Temple's inequality for the Bose–Hubbard model on a triangle

The bonds ⟨ij⟩ are 1–2, 1–3, 2–3. N bosons have H = −Σ t(bᵢ†bⱼ + bⱼ†bᵢ) + Σ U nᵢ(nᵢ − 1)/2. Enclose the lowest eigenvalue E₀ for
  (a) N = 4; t = 2; U = 1
  (b) N = 4; t = 1; U = 2

Bounds on energies and overlaps are rounded outwards (lower ones down, upper ones up). Percentages come from the rounded numbers as printed.

(a) Use the symmetric wavefunction ψ of the N positions, labelled by the sites' occupations. A hop from a site with n bosons then carries a factor n. No off-diagonal element is positive, so by Perron–Frobenius some ground state is nonnegative and has every symmetry. Up to the site permutations (1 2 3) and (1 2), the amplitudes (with their weights) are ψ₁ on 400 (3), ψ₂ on 310 (24), ψ₃ on 220 (18), ψ₄ on 211 (36). The weight w counts the configurations that share an amplitude, times N!/Π nᵢ!. H is symmetric for the squared norm Σ wψ², and ⟨H⟩ = Σ wψ(Hψ)/Σ wψ². On the amplitudes, H acts as
  (Hψ)₁ = 6ψ₁ − 16ψ₂
  (Hψ)₂ = −2ψ₁ + ψ₂ − 6ψ₃ − 6ψ₄
  (Hψ)₃ = −8ψ₂ + 2ψ₃ − 8ψ₄
  (Hψ)₄ = −4ψ₂ − 4ψ₃ − 7ψ₄

Delete row and column 4. What is left maps (5, 4, 4) to (−34, −30, −24), so none of its levels is below the smallest entry-by-entry ratio of the second vector to the first (Barta). By interlacing, the second level of these equations is at least β = −15/2. Then ⟨(H − E₀)(H − β)⟩ ≥ 0 gives E₀ ≥ ⟨H⟩ − σ²/(β − ⟨H⟩), for a state of variance σ² with ⟨H⟩ < β (Temple), while E₀ ≤ ⟨H⟩.

ψ = (2, 3, 3, 3) has Hψ = (−36, −37, −42, −45), and
  ⟨ψ|ψ⟩ = 12 + 216 + 162 + 324 = 714
  ⟨ψ|Hψ⟩ = −216 − 2664 − 2268 − 4860 = −10008
  ⟨Hψ|Hψ⟩ = 3888 + 32856 + 31752 + 72900 = 141396
So ⟨H⟩ = −10008/714 = −1668/119 ≤ −14.0168 and σ² = 141396/714 − (10008/714)² ≈ 1.5627. In terms of the three sums, Temple's bound is (β⟨ψ|Hψ⟩ − ⟨Hψ|Hψ⟩)/(β⟨ψ|ψ⟩ − ⟨ψ|Hψ⟩), so E₀ ≥ [−(15/2)·(−10008) − 141396]/[−(15/2)·714 + 10008] ≥ −14.2567.

ψ = (9, 11, 12, 13) has Hψ = (−122, −157, −168, −183), and
  ⟨ψ|ψ⟩ = 243 + 2904 + 2592 + 6084 = 11823
  ⟨ψ|Hψ⟩ = −3294 − 41448 − 36288 − 85644 = −166674
  ⟨Hψ|Hψ⟩ = 44652 + 591576 + 508032 + 1205604 = 2349864
So ⟨H⟩ = −166674/11823 ≤ −14.0974 and σ² = 2349864/11823 − (166674/11823)² ≈ 0.0159. Then E₀ ≥ [−(15/2)·(−166674) − 2349864]/[−(15/2)·11823 + 166674] ≥ −14.0999. This state's squared overlap with the ground state is at least (β − ⟨H⟩)/(β − E₀) (Eckart), and so by the lower bound at least 0.999.

Hence −14.0999 ≤ E₀ ≤ −14.0974, a gap of 0.017% of the trial energy's depth below the best unsymmetrized configuration (at 1). Numerically (uncertified) E₀ ≈ −14.09806, so the lower bound has 74% of the slack.

(b) Now
  (Hψ)₁ = 12ψ₁ − 8ψ₂
  (Hψ)₂ = −ψ₁ + 5ψ₂ − 3ψ₃ − 3ψ₄
  (Hψ)₃ = −4ψ₂ + 4ψ₃ − 4ψ₄
  (Hψ)₄ = −2ψ₂ − 2ψ₃ − 2ψ₄

Delete row and column 4. What is left maps (3, 4, 5) to (4, 2, 4), so β = 1/2.

ψ = (1, 2, 3, 4) has Hψ = (−4, −12, −12, −18), and
  ⟨ψ|ψ⟩ = 3 + 96 + 162 + 576 = 837
  ⟨ψ|Hψ⟩ = −12 − 576 − 648 − 2592 = −3828
  ⟨Hψ|Hψ⟩ = 48 + 3456 + 2592 + 11664 = 17760
So ⟨H⟩ = −3828/837 = −1276/279 ≤ −4.5734 and σ² = 17760/837 − (3828/837)² ≈ 0.3019. Then E₀ ≥ [(1/2)·(−3828) − 17760]/[(1/2)·837 + 3828] ≥ −4.6330.

ψ = (2, 4, 5, 7) has Hψ = (−8, −18, −24, −32), and
  ⟨ψ|ψ⟩ = 12 + 384 + 450 + 1764 = 2610
  ⟨ψ|Hψ⟩ = −48 − 1728 − 2160 − 8064 = −12000
  ⟨Hψ|Hψ⟩ = 192 + 7776 + 10368 + 36864 = 55200
So ⟨H⟩ = −12000/2610 = −400/87 ≤ −4.5977 and σ² = 55200/2610 − (12000/2610)² ≈ 0.0106. Then E₀ ≥ [(1/2)·(−12000) − 55200]/[(1/2)·2610 + 12000] = −4080/887 ≥ −4.5998. This state's squared overlap with the ground state is at least 0.999.

Hence −4.5998 ≤ E₀ ≤ −4.5977, a gap of 0.032% of the trial energy's depth below the best unsymmetrized configuration (at 2). Numerically E₀ ≈ −4.59863, so the lower bound has 56% of the slack.